Weighted cluster bounds for the Hubbard model on the dimerized chain at n = 1/2

Spin-½ electrons move on an infinite one-dimensional lattice with sites A and B in each cell. Each cell's bonds, with the far end's cell offset in brackets, are of two types:
  α (strong): A–B, with t = 1
  β (weak): B–A(1), with t = 0.3
Each site has two bonds.

  H = −Σ_bonds t T_ij + Σ_sites U d_i,

with T_ij = Σ_σ (c†_iσ c_jσ + h.c.), n_i = n_i↑ + n_i↓ and d_i = n_i↑ n_i↓. Here U = 2. There are n = 1/2 electrons per site, or 1 per cell, and e is the ground-state energy per site. How well do clusters of 2 to 8 sites, and stars, bound e from below?

Bounds are rounded outwards (lower ones down, upper ones up), and levels are rounded down unless marked “about”; a tiny safety margin can shift even round values. Unless stated otherwise, gaps and percentages come from the printed numbers.

Single bonds. Sharing each site's terms equally among its bonds writes H − μ Σ n_i, with μ = −1, as a sum of two-site operators h.
  α, 1 per cell: h = −T_12 + (d_1 + d_2) + 0.5(n_1 + n_2). Its covalent and even ionic singlets form [[1, −2], [−2, 2]]. With N = 0 to 4 electrons the lowest levels are 0, −0.5, 1.5 − 0.5√17 ≥ −0.5616, 1.5 and 4.
  β, 1 per cell: h = −0.3 T_12 + (d_1 + d_2) + 0.5(n_1 + n_2). Its covalent and even ionic singlets form [[1, −0.6], [−0.6, 2]]. The levels are 0, 0.2, 1.5 − 0.1√61 ≥ 0.7189, 2.2 and 4.
A cell has ⟨Σ n_i⟩ = 1, so e ≥ [−0.5616 + 0 − 1]/2 = −0.7808.

Stars. Give each site its own terms, with μ = −0.2, and half of each of its bonds. Its neighbours then enter through a single orbital 2, with hopping ½√(Σt²).
  Σt² = 1² + 0.3², so h = −√0.2725 T_12 + 2 d_1 + 0.2 n_1, with lowest levels 0, 0.1 − 0.05√113 ≥ −0.4316, −0.7256, 1.3 − 0.05√593 ≥ 0.0824 and 2.4 for N = 0 to 4.
So e ≥ [2 × (−0.7256) − 0.2]/2 = −0.8256.

Upper bounds come from trial states. Uncorrelated sites, filled at random so as to minimize just the on-site terms, have energy 0. A Hartree–Fock state in a doubled cell (local spins up to 0.23, hardly any net spin) gives e ≤ −0.52955. Matrix-product states of bond dimension 16, 40 and 100 give e ≤ −0.54223, −0.54249 and −0.54251. A gap is the distance from a lower bound to −0.54251, relative to the energy 0.54251 gained over the uncorrelated sites.

Anderson's clusters. Averaging a ground state over the lattice's symmetries keeps its energy and gives equivalent terms equal means. All sites are equivalent. So if a cluster operator h has the same total coefficient, for each type of term, as one cell of H − μ Σ n_i, then 2e − μ = ⟨h⟩, which is at least the lowest level λ of h over all sectors of particle number and Sᶻ. Each bound has its own best μ, and a cluster's means refer to a mixture of the lowest states of h with the right density. The table gives the lower bound on e when each total is shared equally, and when the shares are optimized. Sites are named by position, so B1 is site B of cell 1.
row | sites | bonds | largest sector | equal weights | optimized | gap | seconds
(a) | A0 B0 A1 | 1α 1β | 9 | −0.66104 | −0.58282 | 7.4% | <0.1
(b) | A0 B0 A1 B1 | 2α 1β | 36 | −0.59261 | −0.57978 | 6.9% | <0.1
(c) | A0 B0 A1 B1 A2 | 2α 2β | 100 | −0.60234 | −0.55763 | 2.8% | 0.2
(d) | A0 B0 A1 B1 A2 B2 | 3α 2β | 400 | −0.56151 | −0.55288 | 1.9% | 0.4
(e) | A0 B0 A1 B1 A2 B2 A3 | 3α 3β | 1225 | −0.58379 | −0.54951 | 1.3% | 2
(f) | A0 B0 A1 B1 A2 B2 A3 B3 | 4α 3β | 4900 | −0.55855 | −0.54899 | 1.2% | 8
With equal weights (c) and (e) each lose to some smaller cluster. Optimized, (c) with 5 sites beats every equal-weight row.

Number the sites as listed, from 1. Row (a) has bonds α 12, β 23. Its optimized weights, at μ = −0.85, round to
  h = −T_12 − 0.3 T_23 + 1.11 d_1 + 2.15 d_2 + 0.74 d_3 + 0.71 n_1 + 0.86 n_2 + 0.13 n_3.
With 0, 1, 2, … electrons the lowest levels are about 0.00, −0.316, −0.315, 0.21, 1.12, 3.80, 7.40. The proved minimum gives e ≥ [−0.31619 − 0.85]/2 ≥ −0.58310. A separate certificate, not shown, has less rounded coefficients, and its own minimum over all particle numbers gives −0.58282.

Row (c) has bonds α 12 34, β 23 45. Its optimized weights, at μ = −0.67, round to
  h = −0.3 T_12 − 0.7 T_34 − 0.18 T_23 − 0.12 T_45 + 0.25 d_1 + 0.81 d_2 + 1.47 d_3 + 1.26 d_4 + 0.21 d_5 + 0.17 n_1 + 0.23 n_2 + 0.47 n_3 + 0.45 n_4 + 0.02 n_5.
The levels are about 0.00, −0.31, −0.445, −0.445, −0.37, −0.13, 0.21, 0.96, 2.11, 4.13, 6.68. The proved minimum gives e ≥ [−0.44532 − 0.67]/2 = −0.55766. A separate certificate with less rounded coefficients gives −0.55763.

Row (d) has bonds α 12 34 56, β 23 45. Its optimized weights, at μ = −0.64, round to
  h = −0.34(T_12 + T_56)/2 − 0.66 T_34 − 0.3(T_23 + T_45)/2 + 0.12(d_1 + d_6)/2 + 1.09(d_2 + d_5)/2 + 2.79(d_3 + d_4)/2 + 0.19(n_1 + n_6)/2 + 0.27(n_2 + n_5)/2 + 0.82(n_3 + n_4)/2.
The levels are about 0.00, −0.31, −0.425, −0.466, −0.459, −0.39, −0.20, 0.18, 0.63, 1.35, 2.12, 4.08, 6.56. The proved minimum gives e ≥ [−0.46579 − 0.64]/2 ≥ −0.55290. A separate certificate with less rounded coefficients gives −0.55288.

Row (e) has bonds α 12 34 56, β 23 45 67. In its certificate, at μ = −0.69, h is the sum over rows of the coefficient times the average of the operators.
operators | equal share | mean at equal shares (uncertified) | optimized coefficient, rounded
T_ij on α bonds, total −1:
  T_12 | 1/3 | 1.07 | −0.13
  T_34 | 1/3 | 1.05 | −0.53
  T_56 | 1/3 | 1.16 | −0.34
T_ij on β bonds, total −0.3:
  T_23 | 1/3 | 0.69 | −0.11
  T_45 | 1/3 | 0.64 | −0.15
  T_67 | 1/3 | 0.46 | −0.04
d_i, total 4:
  d_1 | 1/7 | 0.02 | 0.07
  d_2 | 1/7 | 0.03 | 0.38
  d_3 | 1/7 | 0.03 | 0.99
  d_4 | 1/7 | 0.03 | 1.11
  d_5 | 1/7 | 0.04 | 0.83
  d_6 | 1/7 | 0.04 | 0.53
  d_7 | 1/7 | 0.0005 | 0.09
n_i, total 1.38:
  n_1 | 1/7 | 0.52 | 0.08
  n_2 | 1/7 | 0.57 | 0.11
  n_3 | 1/7 | 0.55 | 0.35
  n_4 | 1/7 | 0.54 | 0.36
  n_5 | 1/7 | 0.61 | 0.25
  n_6 | 1/7 | 0.60 | 0.22
  n_7 | 1/7 | 0.10 | 0.01
The levels are about 0.00, −0.24, −0.373, −0.409, −0.409, −0.372, −0.28, −0.12, 0.10, 0.45, 1.00, 1.96, 3.22, 4.80, 6.76. The proved minimum gives e ≥ [−0.40927 − 0.69]/2 ≥ −0.54964. A separate certificate with less rounded coefficients gives −0.54951. Equal weights let ⟨n_5⟩ exceed ⟨n_7⟩ by 0.51, and the optimum brings both to about 0.50.

Reweighting (e) gains 0.03428, or 83% of its gap at equal weights. By the unrounded bounds of separate runs, reweighting only n_i gives 75% of that gain, only d_i gives 32% and only T_ij gives 8%. Reweighting all but n_i gives 37%, all but d_i gives 84% and all but T_ij gives 83%.

The gap 0.00700 of (e) splits among the terms of H by the difference of their uncertified means:
term | coefficient per site | mean in the bound | in the best trial state | part of the gap
T_ij on α bonds | −0.5 | 0.9753 | 0.9766 | −0.0007
T_ij on β bonds | −0.15 | 0.6066 | 0.5236 | 0.0125
d_i | 2 | 0.0146 | 0.0122 | −0.0048

Result: −0.54899 ≤ e ≤ −0.54251, a gap of 1.2%. The lower bound comes from row (f), by a separate certificate that is not shown. The best mean-field energy found, −0.52955, is too high by 0.01296 to 0.01944.